Weighted Anderson clusters for the spin-(½, 3/2) Heisenberg sawtooth chain

Each cell n ∈ ℤ has spins aₙ and bₙ of lengths ½ and 3/2 (ħ = 1), and

H = Σₙ [aₙ·bₙ + bₙ·aₙ₊₁ − 0.5 aₙ·aₙ₊₁].

Bound the ground-state energy per cell, e, by sharing each coupling among its copies in a finite cluster, equally and then optimally.

Gaps and percentage ranges come from the printed, rounded bounds, and the ranges are rounded outwards (lower ends down, upper ends up).

If the translates of K add up to H, then e is at least K's lowest level. All bounds are verified and rounded outwards. On the consecutive sites a₁, b₁, a₂, equal shares give

K = a₁·b₁ + b₁·a₂ − (1/2) a₁·a₂.

The sectors of K begin at −2.625 for total spin ½ (1 multiplet), −1.125 for 3/2 (2) and 1.375 for 5/2 (1). So e ≥ −2.625.

On the consecutive sites a₁, b₁, a₂, b₂ (written a₁…b₂), equal shares give

K = (1/2) (a₁·b₁ + a₂·b₂) + b₁·a₂ − (1/2) a₁·a₂.

For total spin 2, with a₁ + b₁ and a₁ + b₁ + a₂ of lengths (1, ½), (1, 3/2), (2, 3/2) or (2, 5/2), the matrix is [[−17/8, 1/2, 0, 0], [1/2, −1/16, 3√15/16, 0], [0, 3√15/16, −39/80, √21/10], [0, 0, √21/10, 27/40]]. The sectors of K begin at −1.125 for total spin 0 (2 multiplets), −1.909 for 1 (4), −2.258 for 2 (4), −1.216 for 3 (3) and 1.375 for 4 (1). The lowest is a root of 512λ³ + 1216λ² − 360λ − 1119. So e ≥ −2.258.

The lowest multiplet has ⟨a₁·b₁⟩ = −1.23 and ⟨a₂·b₂⟩ = −0.74. To first order, moving part of a positive coupling to a copy with a higher mean raises the level. Optimizing and rounding gives

K = a₂·b₂ + b₁·a₂ − 0.5 a₁·a₂.

For total spin 2, with a₁ + b₁ and a₁ + b₁ + a₂ of lengths (1, ½), (1, 3/2), (2, 3/2) or (2, 5/2), the matrix is [[−13/8, 1, 0, 0], [1, 7/16, 3√15/16, 0], [0, 3√15/16, −63/80, √21/5], [0, 0, √21/5, −1/40]]. The sectors of K begin at −1.125 for total spin 0, −1.625 for 1, −2.125 for 2, −1.928 for 3 and 1.375 for 4. So e ≥ −2.125.

Matrix-product states of bond dimension χ give e ≤ −2.060 (χ = 2), −2.0677 (χ = 4) and −2.0679 (χ = 8 to 48). For 8 of the 13 clusters tried, picked by their results, the table has the lower bound with equal shares, that level's total spin, and the bound with optimized shares. A gap is the distance to −2.0679 as a fraction of |e| ≈ 2.0679.

cluster | spins | states | equal shares | total spin | gap | optimized | gap | time
a₁b₁a₂ | 3 | 16 | −2.625 | ½ | 27% | −2.625 | 27% | 0.01 s
a₁…b₂ | 4 | 64 | −2.258 | 2 | 9.2% | −2.125 | 2.8% | 0.01 s
b₁…b₃ | 5 | 256 | −2.087 | 7/2 | 0.92% | −2.087 | 0.92% | 0.02 s
a₁…b₃ | 6 | 512 | −2.174 | 3 | 5.1% | −2.084 | 0.78% | 0.07 s
b₁…b₄ | 7 | 2048 | −2.080 | 9/2 | 0.59% | −2.079 | 0.54% | 0.1 s
a₁…b₄ | 8 | 4096 | −2.143 | 4 | 3.6% | −2.0761 | 0.40% | 0.3 s
a₁…a₅ | 9 | 8192 | −2.186 | 7/2 | 5.7% | −2.0742 | 0.30% | 2 s
b₁…b₅ | 9 | 16384 | −2.0768 | 11/2 | 0.43% | −2.0745 | 0.32% | 11 s

So −2.0742 ≤ e ≤ −2.0679. The lower bound comes from the row a₁…a₅, by a separate certificate that is not printed. On b₁…b₄ optimizing gains 0.001. With the rest kept equal, reweighting aₙ·bₙ and bₙ·aₙ₊₁ alone recovers over 99.9% of the unrounded gain; aₙ·aₙ₊₁ alone, under 0.1%.

On a₁…a₅, the rounded shares below, listed from left to right, prove e ≥ −2.0752. This cluster's −2.0742 in the table above uses the shares before rounding. At the optimum, some state of the lowest level gives all copies of a term one mean. The means are uncertified.

term | copies' means at equal shares | new shares | common mean at the optimum | trial state
aₙ·bₙ | −1.23, −0.96, −0.98, −0.99 | 0.03, 0.26, 0.42, 0.29 | −0.984 | −0.983
bₙ·aₙ₊₁ | −0.99, −0.98, −0.96, −1.23 | 0.29, 0.42, 0.26, 0.03 | −0.984 | −0.983
aₙ·aₙ₊₁ | 0.22, 0.20, 0.20, 0.22 | 0.1, −0.35, −0.35, 0.1 | 0.211 | 0.206

The classical energy is −1.625, so fluctuations deepen it by 27.2 to 27.7%. Linear spin-wave theory gives −2.0524, above [−2.0742, −2.0679].

With coupling J on aₙ·aₙ₊₁, the cluster a₁…b₂ has these rounded best shares. The upper bounds use χ ≤ 16.

J | equal-share bound | shares of aₙ·bₙ | e ≥ | e ≤
−0.25 | −2.197 | 0, 1 | −2.0625 | −2.017
−0.75 | −2.320 | 0, 1 | −2.1875 | −2.119
−1 | −2.381 | 0, 1 | −2.25 | −2.172
−1.5 | −2.505 | 0, 1 | −2.375 | −2.279